Magnetization curves of an Ising model on the honeycomb lattice, with J₁, J₂, J₃, J₄ and J₆

The infinite honeycomb lattice consists of the integer points (x, y) with x − y not divisible by 3, with metric R² = x² + xy + y². Each site has a spin σ = ±1, and H = Σ J σᵢσⱼ, counting each pair once, with couplings labelled by symmetry class.

class | R² | example | pairs per site
1 | 1 | (1,0) to (0,1) | 3/2
2 | 3 | (2,0) to (0,1) | 3
3 | 4 | (−1,0) to (1,0) | 3/2
4 | 7 | (−2,0) to (0,1) | 3
6 | 12 | (−2,0) to (0,2) | 3

Bound the least energy per site E₀ at each magnetization M from 0 to 1, for (J₁, J₂, J₃, J₄, J₆) = (20, 9, 9, 17, 9), (4, 2, 2, 2, 1), (5, 2, 3, 1, 1) and (6, 2, 1, 1, −1).

With spatial averages M = ⟨σ⟩ and C = ⟨σᵢσⱼ⟩, the energy per site is E = (3/2)J₁C₁ + 3J₂C₂ + (3/2)J₃C₃ + 3J₄C₄ + 3J₆C₆. An inequality that holds in every state of a small cluster can be averaged over all the cluster's symmetry images. That makes it a linear constraint on these moments in any configuration, periodic or not. Below, a, b, c, … are the values on a cluster's sites, in order, and brackets give the classes of their pairs. Coexisting domains of two structures attain the chord between their points (M, E). Kanamori's method proves a chord to be E₀ by writing E minus the chord as a sum of nonnegative terms.

For (20, 9, 9, 17, 9), E = 30C₁ + 27C₂ + (27/2)C₃ + 51C₄ + 27C₆. A search of periodic cells suggests these structures, with moments (M, C₁, C₂, C₃, C₄, C₆):
I: σ = −1 only where x − y ≡ 1 mod 3 (2-site cell); (0, −1, 1, −1, −1, 1); E = −81/2
II: σ = −1 only at (1,0), (0,2), with periods (3,0), (0,3) (6-site √3×√3 cell); (1/3, −1/3, 1/3, −1/3, −1/3, 1/3); E = −27/2
III: σ = −1 only where 7x − y ≡ 1, 5, 10, 14 mod 24 (16-site cell); (1/2, 0, 1/3, 0, 1/6, 0); E = 35/2
IV: σ = −1 only at (1,0), with periods (3,0), (0,3) (6-site √3×√3 cell); (2/3, 1/3, 1/3, 1/3, 1/3, 1/3); E = 99/2
V: σ = +1 everywhere; (1, 1, 1, 1, 1, 1); E = 297/2

On the pair a (−2,0), b (0,1) [in class 4], L₁ = ⟨(1−a)(1−b)⟩ = 1 − 2M + C₄ ≥ 0.
On (1,0), (0,1) [in class 1], L₂ = ⟨(1−a)(1−b)⟩ = 1 − 2M + C₁ ≥ 0.
On the 4-site cluster a (0,−1), b (2,0), c (0,1), d (2,1) [bd in class 1; bc in 2; ac, cd in 3; ab in 4; ad in 6], ⟨(a+b+c+d−1)²⟩ = 5 − 8M + 2C₁ + 2C₂ + 4C₃ + 2C₄ + 2C₆ ≥ 1, as the sum is odd, so L₃ = 2 − 4M + C₁ + C₂ + 2C₃ + C₄ + C₆ ≥ 0.
On a (2,−2), b (1,−1), c (−2,0), d (−1,0), e (0,1), f (0,2) [ab, cd, ef in 1; bd, be, de in 2; ad, ae, bc, bf, ce, df in 4; ac, af, cf in 6], ⟨(a+b+c+d+e+f−1)²⟩ = 7 − 12M + 6C₁ + 6C₂ + 12C₄ + 6C₆ ≥ 1, so L₄ = 1 − 2M + C₁ + C₂ + 2C₄ + C₆ ≥ 0.
Chord I–II is exact, as E − (81M − 81/2) = (15/4)L₁ + 3L₂ + (27/4)L₃ + (81/4)L₄ ≥ 0.
On (−1,0), (1,0) [in class 3], L₅ = ⟨(1−a)(1−b)⟩ = 1 − 2M + C₃ ≥ 0.
On a (2,−2), b (−2,0), c (−1,0), d (0,1), e (0,2) [bc, de in 1; cd in 2; ac, ad, bd, ce in 4; ab, ae, be in 6], ⟨(a+b+c+d+e−2)²⟩ = 9 − 20M + 4C₁ + 2C₂ + 8C₄ + 6C₆ ≥ 1, so L₆ = 4 − 10M + 2C₁ + C₂ + 4C₄ + 3C₆ ≥ 0.
On the sites of L₄, ⟨(a+b+c+d+e+f−3)²⟩ = 15 − 36M + 6C₁ + 6C₂ + 12C₄ + 6C₆ ≥ 1, so L₇ = 7 − 18M + 3C₁ + 3C₂ + 6C₄ + 3C₆ ≥ 0.
On the regular hexagon a (1,0), b (2,0), c (0,1), d (2,1), e (0,2), f (1,2) [ab, ac, bd, ce, df, ef in 1; ad, ae, bc, bf, cf, de in 2; af, be, cd in 3], ⟨(a+b+c+d+e+f−3)²⟩ = 15 − 36M + 12C₁ + 12C₂ + 6C₃ ≥ 1, so L₈ = 7 − 18M + 6C₁ + 6C₂ + 3C₃ ≥ 0.
Chord II–III is exact, as E − (186M − 151/2) = (3/2)L₂ + 12L₅ + (3/2)L₆ + (15/2)L₇ + (1/2)L₈ ≥ 0.
On (−2,0), (0,2) [in class 6], L₉ = ⟨(1−a)(1−b)⟩ = 1 − 2M + C₆ ≥ 0.
Chord III–IV is exact, as E − (192M − 157/2) = 3L₂ + (51/4)L₅ + (17/2)L₇ + (1/4)L₈ + (3/2)L₉ ≥ 0.
On (2,0), (0,1) [in class 2], L₁₀ = ⟨(1−a)(1−b)⟩ = 1 − 2M + C₂ ≥ 0.
Chord IV–V is exact, as E − (297M − 297/2) = 51L₁ + 30L₂ + (27/2)L₅ + 27L₉ + 27L₁₀ ≥ 0.

So in a field, with energy E − hM, M = 0 for 0 < h < 81, M = 1/3 for 81 < h < 186, M = 1/2 for 186 < h < 192, M = 2/3 for 192 < h < 297 and M = 1 for h > 297. A linear program at fixed M also bounds E₀, starting from the range that the one-site moment leaves each term alone (Fréchet's inequalities). The table gives its bound at the M of I, II, III and IV as larger clusters are admitted, and the worst gap there, relative to the 81/2 by which I beats a random arrangement with the same M, which has E = 0.

M | 0 | 1/3 | 1/2 | 2/3 | gap
each term alone (Fréchet) | −297/2 | −99/2 | 0 | 99/2 | 267%
plus L on ≤ 4 sites | −243/2 | −81/2 | 0 | 99/2 | 200%
plus L on ≤ 5 sites | −81 | −45/2 | 9 | 99/2 | 100%
plus L on ≤ 6 sites | −81/2 | −27/2 | 35/2 | 99/2 | 0

For (4, 2, 2, 2, 1), E = 6C₁ + 6C₂ + 3C₃ + 6C₄ + 3C₆. The candidates are:
I: M = 0, E = −6
II: M = 1/3, E = −2
IV: M = 2/3, E = 8
V: M = 1, E = 24

On the rectangle a (0,−1), b (−1,0), c (1,0), d (0,1) [ab, cd in 1; ac, bd in 2; ad, bc in 3], ⟨(a+b+c+d−1)²⟩ = 5 − 8M + 4C₁ + 4C₂ + 4C₃ ≥ 1, so L₁₁ = 1 − 2M + C₁ + C₂ + C₃ ≥ 0.
Chord I–II is exact, as E − (12M − 6) = 3L₄ + 3L₁₁ ≥ 0.
Chord II–IV is exact, as E − (30M − 12) = (3/2)L₅ + L₇ + (1/2)L₈ ≥ 0.
Chord IV–V is exact, as E − (48M − 24) = 6L₁ + 6L₂ + 3L₅ + 3L₉ + 6L₁₀ ≥ 0.
So M = 0 for 0 < h < 12, M = 1/3 for 12 < h < 30, M = 2/3 for 30 < h < 48 and M = 1 for h > 48. At M = 0 the linear program's bound, with Fréchet's inequalities always kept, drops from −6 to −10 without L₄ and −54/7 without L₁₁. No other single L matters there.

For (5, 2, 3, 1, 1), E = (15/2)C₁ + 6C₂ + (9/2)C₃ + 3C₄ + 3C₆. The candidates are:
I: M = 0, E = −6
VI: σ = −1 only where 10x − y ≡ 1, 4, 8, 13, 17, 22, 26, 29 mod 30 (20-site cell); (1/5, −3/5, 7/15, −1/3, −1/5, −1/15); E = −4
II: M = 1/3, E = −2
III: M = 1/2, E = 5/2
IV: M = 2/3, E = 8
V: M = 1, E = 24

On (0,−1), (1,0), (2,1) [ab, bc in 2; ac in 6], (a−b+c)² ≥ 1 gives L₁₂ = 1 − 2C₂ + C₆ ≥ 0.
On the sites of L₈, ⟨(a+b+c+d+e+f−1)²⟩ = 7 − 12M + 12C₁ + 12C₂ + 6C₃ ≥ 1, so L₁₃ = 1 − 2M + 2C₁ + 2C₂ + C₃ ≥ 0.
On a (3,−2), b (0,−1), c (−1,0), d (1,0), e (0,1), f (2,1), g (1,2), k (−2,3), add these lines, whose means follow the arrows:
  −(a + b + c + d + e + f + g + k) → −8M
  bc + fg → 2C₁
  ad + be + cd + dg + ef + ek → 6C₃
  ab + af + ck + gk → 4C₄
  ac + ag + bf + bk + cg + fk → 6C₆
Over 2⁸ states the least sum is −6, so L₁₄ = 3 − 4M + C₁ + 3C₃ + 2C₄ + 3C₆ ≥ 0.
Chord I–VI is exact, as E − (10M − 6) = L₄ + (1/2)L₁₂ + 3L₁₃ + (1/2)L₁₄ ≥ 0.
On a (1,−1), b (1,0), c (2,0), d (0,1), e (2,1), f (3,1), g (0,2), k (−1,3), add:
  −2(c + d) − 3(a + b + e + f + g + k) → −22M
  ab + bc + bd + ce + dg + ef + gk → 7C₁
  be + bg + cd + eg → 4C₂
  cg + de → 2C₃
  ae + ag + bf + bk + ek + fg → 6C₄
  2(af + ak + fk) → 6C₆
Over 2⁸ states the least sum is −9, so L₁₅ = 9 − 22M + 7C₁ + 4C₂ + 2C₃ + 6C₄ + 6C₆ ≥ 0.
On a (−2,0), b (−1,0), c (1,0), d (2,0), e (−1,1), f (0,1), g (−3,2), k (−2,2), l (0,2), m (1,2), add:
  −(a + d + g + m) − 2(e + f) − 3(b + c + k + l) → −20M
  2ef + ab + be + cd + cf + ek + fl + gk + lm → 10C₁
  2(bk + cl) + bf + ce + el + fk → 8C₂
  2(bc + kl) + ak + bg + cm + dl → 8C₃
  2(bl + ck) → 4C₄
  al + bm + cg + dk → 4C₆
Over 2¹⁰ states the least sum is −10, so L₁₆ = 5 − 10M + 5C₁ + 4C₂ + 4C₃ + 2C₄ + 2C₆ ≥ 0.
Chord VI–II is exact, as E − (15M − 7) = L₁₃ + (1/4)L₁₅ + (3/4)L₁₆ ≥ 0.
On a (3,−1), b (1,0), c (2,0), d (−1,1), e (0,1), f (2,1), g (0,2), k (1,2), l (1,3), add:
  −3(a + b + d + f + g + l) − 4(c + e + k) → −30M
  ac + bc + be + cf + de + eg + fk + gk + kl → 9C₁
  bf + bg + ce + ck + ek + fg → 6C₂
  bk + cg + ef → 3C₃
  ae + ak + cd + cl + dk + el → 6C₄
  2(ad + al + dl) → 6C₆
Over 2⁹ states the least sum is −12, so L₁₇ = 4 − 10M + 3C₁ + 2C₂ + C₃ + 2C₄ + 2C₆ ≥ 0.
Chord II–III is exact, as E − (27M − 11) = (3/2)L₅ + (1/2)L₈ + (3/2)L₁₇ ≥ 0.
Chord III–IV is exact, as E − (33M − 14) = (3/2)L₂ + (9/4)L₅ + (1/2)L₇ + (3/4)L₈ + (3/2)L₉ ≥ 0.
Chord IV–V is exact, as E − (48M − 24) = 3L₁ + (15/2)L₂ + (9/2)L₅ + 3L₉ + 6L₁₀ ≥ 0.
So M = 0 for 0 < h < 10, M = 1/5 for 10 < h < 15, M = 1/3 for 15 < h < 27, M = 1/2 for 27 < h < 33, M = 2/3 for 33 < h < 48 and M = 1 for h > 48. At M = 0 the linear program's bound drops from −6 to −48/7 without L₄, −32/5 without L₁₂, −25/3 without L₁₃ and −93/14 without L₁₄. No other single L matters there.

For (6, 2, 1, 1, −1), E = 9C₁ + 6C₂ + (3/2)C₃ + 3C₄ − 3C₆. The candidates are:
I: M = 0, E = −21/2
VII: σ = −1 only at (0,1), (3,1), (1,2), with periods (2,2), (−2,4) (8-site 2×2 cell); (1/4, −1/2, 1/2, −1/2, −1/2, 1); E = −27/4
VIII: σ = −1 only at (0,1), (2,1), with periods (2,2), (−2,4) (8-site 2×2 cell); (1/2, 0, 0, 1, 0, 1); E = −3/2
IX: σ = −1 only at (1,0), with periods (2,2), (−2,4) (8-site 2×2 cell); (3/4, 1/2, 1/2, 1/2, 1/2, 1); E = 27/4
V: M = 1, E = 33/2

On the parallelogram a (1,0), b (2,0), c (−1,1), d (0,1) [ab, ad, cd in 1; ac, bd in 2; bc in 4], ⟨(a+b+c+d−1)²⟩ = 5 − 8M + 6C₁ + 4C₂ + 2C₄ ≥ 1, so L₁₈ = 2 − 4M + 3C₁ + 2C₂ + C₄ ≥ 0.
Chord I–VII is exact, as E − (15M − 21/2) = (3/2)L₁ + (3/2)L₂ + (3/2)L₁₃ + (3/2)L₁₈ + 3(1 − C₆) ≥ 0.
On a (0,−1), b (1,−1), c (−2,0), d (−1,0), e (1,0), f (2,0), g (−1,1), k (0,1), l (−2,2), m (0,2), add:
  −3(a + b + d + e + g + k + l + m) → −24M
  ab + ad + be + dg + ek + gk + gl + km → 8C₁
  ac + ae + ag + bd + bf + bk + dk + dl + eg + em + gm + kl → 12C₂
  ak + bg + de + lm → 4C₃
  al + bm + dm + el → 4C₄
  −(cm + fl) → −2C₆
Over 2¹⁰ states the least sum is −10, so L₁₉ = 5 − 12M + 4C₁ + 6C₂ + 2C₃ + 2C₄ − C₆ ≥ 0.
Chord VII–VIII is exact, as E − (21M − 12) = (3/4)L₁ + (15/4)L₂ + (3/4)L₁₈ + (3/4)L₁₉ + (9/4)(1 − C₆) ≥ 0.
On a (0,−1), b (1,−1), c (−1,0), d (1,0), e (2,0), f (−1,1), g (0,1), k (−2,2), l (0,2), add:
  −5(e + k) − 10(a + b + c + d + f + g + l) → −80M
  2(ab + ac + bd + cf + dg + fg + gl) → 14C₁
  3(be + ck) + 2(ad + af + bc + bg + cg + df + dl + fl) + eg + gk → 24C₂
  2(ag + bf + cd) + el + kl → 8C₃
  2(bl + cl + dk + ef) + ae + ak → 10C₄
  −4ek → −4C₆
  2al − (bk + ce) → 0, in a further class 5, with R² = 9
Over 2⁹ states the least sum is −36, so L₂₀ = 18 − 40M + 7C₁ + 12C₂ + 4C₃ + 5C₄ − 2C₆ ≥ 0.
Chord VIII–IX is exact, as E − (33M − 18) = (9/8)L₁ + (51/8)L₂ + (3/2)L₁₀ + (3/8)L₂₀ + (9/4)(1 − C₆) ≥ 0.
Chord IX–V is exact, as E − (39M − 45/2) = 3L₁ + 9L₂ + (3/2)L₅ + 6L₁₀ + 3(1 − C₆) ≥ 0.
So M = 0 for 0 < h < 15, M = 1/4 for 15 < h < 21, M = 1/2 for 21 < h < 33, M = 3/4 for 33 < h < 39 and M = 1 for h > 39. At M = 0 the linear program's bound drops from −21/2 to −12 without L₁₈. No other single L matters there.

The searches whose results were kept took 2 s.